Self-gravitating matter in 3D: 5 fermions (3 up, 2 down)

In the 3D continuum, with ħ = G = m = 1, 5 fermions (3 up, 2 down) have H = Σ pᵢ²/2 − Σ 1/rᵢⱼ, with 10 pairs. Bound the lowest energy E at zero total momentum.

Final and intermediate bounds are rounded outwards (lower ones down, upper ones up). Gaps come from the printed bounds.

1. Pairs. Since Σ pᵢ² = Σ (pᵢ − pⱼ)²/5, H is 2/5 of a sum over pairs of −∇² − 5/(2r), whose lowest even and odd levels are −25/16 and −25/64. Ignoring the Pauli principle, E ≥ −4·(25/16) = −6.25.
The swaps of internal states sum to at least the total content (column − row) of the Young diagram with rows 3, 2, which is 3 − 1 = 2. So on average at least 6 pairs are odd in space, and E ≥ −(2/5)(4·(25/16) + 6·(25/64)) = −55/16 ≥ −3.438.

2. Each particle as a nucleus. Following Lévy-Leblond, H = Σᵢ Σⱼ (pⱼ²/8 − 1/(2rᵢⱼ)) over j ≠ i. For each i the other 4 are independent fermions with levels −1/(2n²), where n = 1, 2, 3, … has 1, 4, 9, … orbitals.
For five choices of i they fill the shells as 2, 2, and Σ 1/n² = 2 + 2/4 = 5/2.
So E ≥ −(1/2)·(5·(5/2)) = −6.25.

3. A determinant. Fill the unit oscillator's orbitals, labelled by Cartesian quanta: (0,0,0) (1,0,0) (0,1,0) for spin up; (0,0,0) (1,0,0) for spin down. The pair distribution follows from the form factors ⟨a|e^(ik·r)|b⟩, quoted without e^(−x/2), where x = k²/2. Each mode contributes the Laguerre polynomial Lₙ(y) on the diagonal, and the squared modulus (m!/n!)y^(n−m)[Lₘ^(n−m)(y)]² between m < n quanta, with y half the square of that component of k. The squared form factors between different orbitals average to x/3 for (0,0,0)(1,0,0), (0,0,0)(0,1,0); x²/15 for (1,0,0)(0,1,0).
Averaged over directions, the square of the diagonal form factors' sum is 25 − 10x + 19x²/15.
Exchange removes the sum of all squared moduli, 3 + 8x²/15 (spin up) and 2 + x²/5 (spin down).
Halving the rest, Σ⟨e^(ik·rᵢⱼ)⟩ = (10 − 5x + 4x²/15)e^(−x). By Fourier transformation, xʲe^(−x) adds to ⟨rˢ⟩ the Gaussian's value times (−s/2)(1 − s/2)…(j − 1 − s/2).
In Σ⟨1/rᵢⱼ⟩ the powers of x count as 1, 1/2, 3/4 times √(2/π), which gives (10 − 5/2 + 0.2)·√(2/π) ≥ 6.1437.
No particle can lose a quantum, so the centre of mass is in its ground state, and the relative motion has the oscillator energy 3 + 6 = 9, half of it kinetic.
The best dilation gives E ≤ −6.1437²/18 ≤ −2.096. Jensen's inequality with Σ⟨rᵢⱼ²⟩ = 45 would have given only −10³/(45·18) ≤ −1.234.

Result: −3.438 ≤ E ≤ −2.096. Relative to the trial state's total binding, 2.096, the gaps are 198% (pairs), 64.0% (even and odd pairs) and 198% (Lévy-Leblond). As bosons in one Gaussian, the 5 would reach −(10·√(2/π))²/12 ≤ −5.305, so the Pauli principle costs at least 1.867.

Second case. With ħ = G = m = 1, 5 fermions with 2, 1, 1 and 1 in four internal states have H = Σ pᵢ²/2 − Σ 1/rᵢⱼ, with 10 pairs.

1. Pairs. Since Σ pᵢ² = Σ (pᵢ − pⱼ)²/5, H is 2/5 of a sum over pairs of −∇² − 5/(2r), whose lowest even and odd levels are −25/16 and −25/64. Ignoring the Pauli principle, E ≥ −4·(25/16) = −6.25.
The swaps of internal states sum to at least the total content (column − row) of the Young diagram with rows 2, 1, 1, 1, which is 1 − 1 − 2 − 3 = −5. So on average at least 5/2 pairs are odd in space, and E ≥ −(2/5)((15/2)(25/16) + (5/2)(25/64)) = −325/64 ≥ −5.08.

2. Each particle as a nucleus. Following Lévy-Leblond, H = Σᵢ Σⱼ (pⱼ²/8 − 1/(2rᵢⱼ)) over j ≠ i. For each i the other 4 are independent fermions with levels −1/(2n²), where n = 1, 2, 3, … has 1, 4, 9, … orbitals.
For two choices of i they fill the shells as 4, and Σ 1/n² = 4.
For three choices of i they fill the shells as 3, 1, and Σ 1/n² = 3 + 1/4 = 13/4.
So E ≥ −(1/2)·(2·4 + 3·(13/4)) = −71/8 ≥ −8.88.

3. A determinant. Fill the unit oscillator's orbitals, labelled by Cartesian quanta: (0,0,0) (1,0,0) for one internal state; (0,0,0) for three internal states. The squared form factors between different orbitals average to x/3 for (0,0,0)(1,0,0).
Averaged over directions, the square of the diagonal form factors' sum is 25 − 10x/3 + x²/5.
Exchange removes the sum of all squared moduli, 2 + x²/5 (one internal state) and 1 (each of three internal states).
Halving the rest, Σ⟨e^(ik·rᵢⱼ)⟩ = (10 − 5x/3)e^(−x).
In Σ⟨1/rᵢⱼ⟩ the powers of x count as 1, 1/2 times √(2/π), which gives (10 − 5/6)·√(2/π) ≥ 7.3139.
No particle can lose a quantum, so the centre of mass is in its ground state, and the relative motion has the oscillator energy 1 + 6 = 7, half of it kinetic.
The best dilation gives E ≤ −7.3139²/14 ≤ −3.82. Jensen's inequality with Σ⟨rᵢⱼ²⟩ = 35 would have given only −10³/(35·14) ≤ −2.04.

Result: −5.08 ≤ E ≤ −3.82. Relative to the trial state's total binding, 3.82, the gaps are 63.6% (pairs), 33.0% (even and odd pairs) and 132% (Lévy-Leblond). As bosons in one Gaussian, the 5 would reach −(10·√(2/π))²/12 ≤ −5.30, so the Pauli principle costs at least 0.22.